Contact forces on a line: energy bounds for AAB, AAC and AABC with masses 1 : 3 : 4

Particles on a continuous line, at zero total momentum, have H = Σpᵢ²/2mᵢ − Σgᵢⱼ δ(xᵢ − xⱼ), with ħ = 1, masses m_A = 1, m_B = 3 and m_C = 4, and couplings g_AA = 3, g_AB = 3, g_AC = 2 and g_BC = −1. Like particles are bosons. Bound the bottom E of the spectrum of AAB, AAC and AABC, and test its stability.

Bounds given as decimals are rounded outwards (lower ones down, upper ones up), and decimal values of ε down. Percentages come from the printed numbers.

Pairs. If the kinetic energy is shared out as Σaᵢⱼpᵢⱼ², with pᵢⱼ conjugate to xᵢ − xⱼ, each attractive pair contributes at least −g²/4a. With μ the reduced mass, the naive a = 1/[2μ(N − 1)], for N particles, drops the pairs' overall motion, and Hall and Post's a = (mᵢ + mⱼ)/(2μΣm) does not. Their optimized version also mixes spectators' momenta into each pᵢⱼ (particles are numbered alphabetically). Percentages are gaps to the best upper bound, relative to its size.
For AAB, the attractive pairs AA and AB get a = (1/2, 1/3) and E ≥ −9/2 + 2 × (−27/4) = −18 (50%), or a = (2/5, 8/15) and E ≥ −45/8 + 2 × (−135/32) = −225/16 (17%). With p₁₂ = (p₁ − p₂)/2 and p₁₃ = (p₁ − p₃)/2 − (2/11)p₂, the shares can be a = (0.5541, 0.4795), rounded down, and E ≥ −13.45 (12%).
For AAC, the attractive pairs AA and AC get a = (1/2, 5/16) and E ≥ −9/2 + 2 × (−16/5) = −109/10 (48%), or a = (1/3, 25/48) and E ≥ −27/4 + 2 × (−48/25) ≥ −10.590 (44%). With p₁₂ = (p₁ − p₂)/2 and p₁₃ = (p₁ − p₃)/2 − (1/8)p₂, the shares can be a = (0.69008, 0.39669), rounded down, and E ≥ −8.303 (13%).
For AABC, the attractive pairs AA, AB and AC get a = (1/3, 2/9, 5/24) and E ≥ −27/4 + 2 × (−81/8) + 2 × (−24/5) = −183/5 (120%), or a = (2/9, 8/27, 25/72) and E ≥ −81/8 + 2 × (−243/32) + 2 × (−72/25) ≥ −31.08 (86%). With p₁₂ = (p₁ − p₂)/2, p₁₃ = (p₁ − p₃)/2 − (4/29)p₂ − (5/58)p₄ and p₁₄ = (p₁ − p₄)/2 − (3/68)p₂, the shares can be a = (0.48536, 0.41574, 0.29765), rounded down, and E ≥ −22.18 (33%).

Orderings. Cut space into the orderings of the particles, and split each contact's g into shares y and y′ for the two orderings that meet there. In one ordering, give the particles numbers u that step up by y from left to right. Completing the squares |∂ᵢΨ + 2mᵢuᵢΨ|², with Σmu shifted to 0, absorbs those shares and leaves the energy ε = −2[Σmu² − (Σmu)²/Σm], so E ≥ min ε. One choice is y = g/2. Another is Barta's, 2mᵢuᵢ = −∂ᵢ ln ψ for ψ = exp(−Σκᵢⱼ|xᵢ − xⱼ|) with κ = μg, and then ε is ψ's local energy. Mirror images are counted together.
For AAB, κ = 3/2 (AA) and 9/4 (AB).
ordering | ε for y = g/2 | 2mu from ψ | its ε
AAB | −72/5 | −15/4, −3/4, 9/2 | −171/16
ABA | −9 | −15/4, 0, 15/4 | −225/16
Halving is limited by AAB, where u = (0, 3/2, 3) and E ≥ −2[117/4 − (21/2)²/5] = −72/5 (20%). Barta's choice is limited by ABA, and gives E ≥ −225/16 (17%).
For AAC, κ = 3/2 (AA) and 8/5 (AC).
ordering | ε for y = g/2 | 2mu from ψ | its ε
AAC | −125/12 | −31/10, −1/10, 16/5 | −6.090
ACA | −4 | −31/10, 0, 31/10 | −9.610
Halving is limited by AAC, where u = (0, 3/2, 5/2) and E ≥ −2[109/4 − (23/2)²/6] = −125/12 (42%). Barta's choice is limited by ACA, and gives E ≥ −9.610 (31%).
For AABC, κ = 3/2 (AA), 9/4 (AB), 8/5 (AC) and −12/7 (BC).
ordering | ε for y = g/2 | 2mu from ψ | its ε
AABC | −136/9 | −107/20, −47/20, 87/14, 52/35 | −23.79
AACB | −94/9 | −107/20, −47/20, 172/35, 39/14 | −21.39
ABAC | −331/9 | −107/20, 12/7, 43/20, 52/35 | −17.39
ABCA | −5 | −107/20, 12/7, −12/7, 107/20 | −29.48
ACAB | −29 | −107/20, 12/7, 17/20, 39/14 | −16.34
BAAC | −514/9 | −39/14, −17/20, 43/20, 52/35 | −4.25
Halving is limited by BAAC, where u = (0, 3/2, 3, 4) and E ≥ −2[301/4 − (41/2)²/9] = −514/9 (243%). Barta's choice is limited by ABCA, and gives E ≥ −29.48 (77%).

Best shares. Maximizing min ε, with y + y′ ≥ g at each contact, is a convex problem, whose solution is rounded here. The last column compares its multipliers with the orderings' probabilities in the best one-term trial state, each rounded so that they add up to 1. For AAB:
ordering | y | ε | probability
AAB | 1.5, 1.267 | −12.014 | 0.589 / 0.612
ABA | 1.733, 1.733 | −12.014 | 0.411 / 0.388
So E ≥ −12.014 (0.27%, 0.04 s).
For AAC:
ordering | y | ε | probability
AAC | 1.5, 0.64 | −7.403 | 0.595 / 0.632
ACA | 1.36, 1.36 | −7.399 | 0.405 / 0.368
So E ≥ −7.403, and with six decimals in y, E ≥ −7.401 (0.79%, <0.01 s).
For AABC:
ordering | y | ε | probability
AABC | 1.5, 1.75, −0.69 | −17.68 | 0.190 / 0.158
AACB | 1.5, 1.58, −0.31 | −17.60 | 0.139 / 0.116
ABAC | 2.15, 1.25, −0.31 | −17.63 | 0.182 / 0.209
ABCA | 2.29, −0.5, 2.31 | −17.68 | 0.218 / 0.154
ACAB | 2.27, 0.42, 0.71 | −17.80 | 0.154 / 0.154
BAAC | 0.85, 1.5, −0.27 | −17.61 | 0.117 / 0.209
So E ≥ −17.80, and with six decimals in y, E ≥ −17.67 (6.0%, 0.03 s).

Upper bounds. The state exp(−Σ c × gap between neighbours) is continuous if each rate c depends only on the two groups that the gap separates, and an ordering then has weight Π1/c, as does its mirror image.
For AAB, ψ has c = 15/4 (A|AB) and 9/2 (B|AA), and the weighted mean of its ε gives E ≤ −765/64. Rates (3.7, 4.7) give −11.973, and a sum of six such terms gives −11.982 (0.1 s).
For AAC, ψ has c = 31/10 (A|AC) and 16/5 (C|AA), and the weighted mean of its unrounded ε gives E ≤ −7.288. Rates (3, 3.5) give −7.322, and a sum of six such terms gives −7.343 (0.4 s).
For AABC, ψ has c = 107/20 (A|ABC), 39/14 (B|AAC), 52/35 (C|AAB), 77/10 (AA|BC) and 509/140 (AB|AC), and the weighted mean of its unrounded ε gives E ≤ −13.25. Rates (4.9, 4.9, 3.6, 7.3, 5.5) give −16.21, and a sum of six such terms gives −16.67 (2.7 s).

Result. The same method bounds the fragments, whose energies are the break-up thresholds. For AAB, −12.014 ≤ E ≤ −11.982. The thresholds obey E(AB) ≥ −27/8 and E(AA) ≥ −9/4, so AAB is stable by at least 8.6. For AAC, −7.401 ≤ E ≤ −7.343. The thresholds obey E(AA) ≥ −9/4 and E(AC) ≥ −8/5, so AAC is stable by at least 5.0. For AABC, −17.67 ≤ E ≤ −16.67. The thresholds obey E(AAB) ≥ −12.02, E(AAC) ≥ −7.41, E(ABC) ≥ −5.49 and E(AC) + E(AB) ≥ −4.98, and the rest are no lower than the last, so AABC is stable by at least 4.6.